Ground-space overlaps and the gap of a qubit chain with a matrix-product ground state

On an infinite chain with the states |0⟩, |1⟩, Ω has amplitudes ⋯A(s₁)A(s₂)⋯, where
A(0) = [[1,2], [1,−1]]
A(1) = [[1,1], [−2,1]]
In H = Σhᵢ, each h projects 3 adjacent sites on the kernel of their density matrix in Ω. Bound the bulk gap Δ.

All bounds are rounded outwards (lower ones down, upper ones up). Percentages come from the printed bounds.

The entries of A(s₁)A(s₂)A(s₃) give the 3-site states that occur in Ω:
(1,1): 3|000⟩ + 3|001⟩ − 9|011⟩ + 3|100⟩ + |110⟩ − 5|111⟩
(1,2): 6|000⟩ + 3|001⟩ − 9|010⟩ + 3|100⟩ + 3|101⟩ − 4|110⟩ + |111⟩
(2,1): 3|000⟩ − 6|001⟩ + 3|010⟩ + 3|011⟩ − 6|100⟩ + 9|101⟩ − 5|110⟩ − 2|111⟩
(2,2): −3|000⟩ + 3|001⟩ + 6|010⟩ + 3|011⟩ + 3|100⟩ − 6|101⟩ − 7|110⟩ − 5|111⟩
They span 4 of 8 dimensions. Products of length 2 span all 2×2 matrices and 3 sites have exactly 4 zero-energy states. So on any longer stretch those differ only by their end indices, and Ω is the infinite chain's only one.

Lower bounds. Let εₘ be the least nonzero level of m consecutive terms with open ends. Terms more than 2 apart commute, so their products are ≥ 0, and ‖h‖ ≤ 1. Squaring the block and adding its translates, as Knabe did, then gives Δ ≥ (mεₘ − 2²)/(m − 2), which no length below makes positive. A semidefinite program also finds a γ for which H² − γH splits into positive m-term pieces and positive distant products, so Δ ≥ γ.
m | largest matrix | εₘ ≥ | unknowns in the program | γ | seconds
3 | 32 | 0.4371 | 78 | 0.2669 | 0.03
4 | 64 | 0.3797 | 406 | 0.26777 | 0.2
5 | 128 | 0.3495 | 1830 | 0.267948 | 2
6 | 256 | 0.3290 | – | not run | 0.03
7 | 512 | 0.3158 | – | not run | 0.2
8 | 1024 | 0.3062 | – | not run | 1

The transfer map E(X) = ΣA(s)XA(s)ᵀ is [[2,3,3,5], [−1,0,0,−1], [−1,0,0,−1], [5,−3,−3,2]] on X₁₁,X₁₂,X₂₁,X₂₂. From (x + 3)x²(x − 7) = 0 its top eigenvalue is λ = 7, with left eigenvector L = diag(1, 1) and right R = [[29,−10], [−10,41]]. The next in modulus is −3, so the correlation length is 1.18.

Inner products of n-site ground states are entries of Eⁿ:
E²: [[23,−9,−9,14], [−7,0,0,−7], [−7,0,0,−7], [26,9,9,35]]
E³: [[134,27,27,161], [−49,0,0,−49], [−49,0,0,−49], [209,−27,−27,182]]
E⁴: [[1019,−81,−81,938], [−343,0,0,−343], [−343,0,0,−343], [1382,81,81,1463]]
E⁵: [[6890,243,243,7133], [−2401,0,0,−2401], [−2401,0,0,−2401], [9917,−243,−243,9674]]
They fix δ = ‖G_XY G_YZ − G_XYZ‖, where G projects on the zero-energy states of adjacent stretches X, Y, Z. Following Fannes, Nachtergaele and Werner, cover the chain by blocks XY of m terms, s = |X| = |Z| sites apart. Each is at least εₘ(1 − G), and those projectors add up to an operator with gap at least 1 − 2δ. Averaging over the s placements gives Δ ≥ (s/m)εₘ(1 − 2δ):
3+2+3 sites: δ ≤ 0.442, Δ ≥ (3/3)·0.4371·0.116 ≥ 0.0507
3+3+3 sites: δ ≤ 0.187, Δ ≥ (3/4)·0.3797·0.626 ≥ 0.178
4+3+4 sites: δ ≤ 0.186, Δ ≥ (4/5)·0.3495·0.628 ≥ 0.175
4+4+4 sites: δ ≤ 0.0799, Δ ≥ (4/6)·0.3290·0.8402 ≥ 0.184
5+4+5 sites: δ ≤ 0.0791, Δ ≥ (5/7)·0.3158·0.8418 ≥ 0.189
5+5+5 sites: δ ≤ 0.0339, Δ ≥ (5/8)·0.3062·0.9322 ≥ 0.178
Nachtergaele's martingale method instead sorts an excitation by the leftmost site Z at which it leaves the ground space. If YZ has n sites and m terms, X is infinite and δ√n < 1, then Δ ≥ εₘ(1 − δ√n)²/m:
∞+4+1 sites: δ ≤ 0.0793, δ√5 ≤ 0.178, Δ ≥ 0.4371·0.822²/3 ≥ 0.0984
∞+5+1 sites: δ ≤ 0.0338, δ√6 ≤ 0.083, Δ ≥ 0.3797·0.917²/4 ≥ 0.0798
∞+6+1 sites: δ ≤ 0.0145, δ√7 ≤ 0.039, Δ ≥ 0.3495·0.961²/5 ≥ 0.0645
∞+7+1 sites: δ ≤ 0.00621, δ√8 ≤ 0.018, Δ ≥ 0.3290·0.982²/6 ≥ 0.0528
∞+8+1 sites: δ ≤ 0.00266, δ√9 ≤ 0.008, Δ ≥ 0.3158·0.992²/7 ≥ 0.0443
∞+9+1 sites: δ ≤ 0.00114, δ√10 ≤ 0.004, Δ ≥ 0.3062·0.996²/8 ≥ 0.0379

One site has density matrix [[243,−48], [−48,247]]/490. A single mode Σₓe^(ikx)(Oₓ − ⟨O⟩)Ω is orthogonal to Ω, so Δ is at most its energy f/S, where f and S are the Fourier sums over all x of ⟨O₀†HOₓ⟩ and of the connected Cₓ = ⟨O₀†Oₓ⟩. Cₓ and S come from unrounded values. Leaving out each O that repeats a bound:
O | ⟨O⟩ | C₀, C₁, C₂ | f | k | S | Δ ≤
|0⟩⟨0| | 243/490 | 0.250, −0.0623, 0.0408 | 0.369 − 0.0336 cos k + 0.0228 cos 2k | π | 0.517 | 0.823
|0⟩⟨1| | −24/245 | 0.494, −0.0148, 0.0181 | 1.01 + 0.124 cos k − 0.00247 cos 2k | π | 0.588 | 1.51
|1⟩⟨0| | −24/245 | 0.486, −0.0148, 0.0181 | 0.833 + 0.208 cos k + 0.00489 cos 2k | π | 0.580 | 1.09
Optimizing a plane wave of one tensor that replaces the A's on 1, 2, 3, 4, 5, 6 sites (4, 8, 16, 32, 64, 128 parameters, 0.1 s) gives Δ ≤ 0.26807, 0.268041, 0.268038, 0.268038, 0.268038, 0.268038 at k = π.

So 0.267948 ≤ Δ ≤ 0.268038, a width of 0.034% of the upper bound. Overlapping blocks reach 71% of the upper bound, and the martingale method 37%.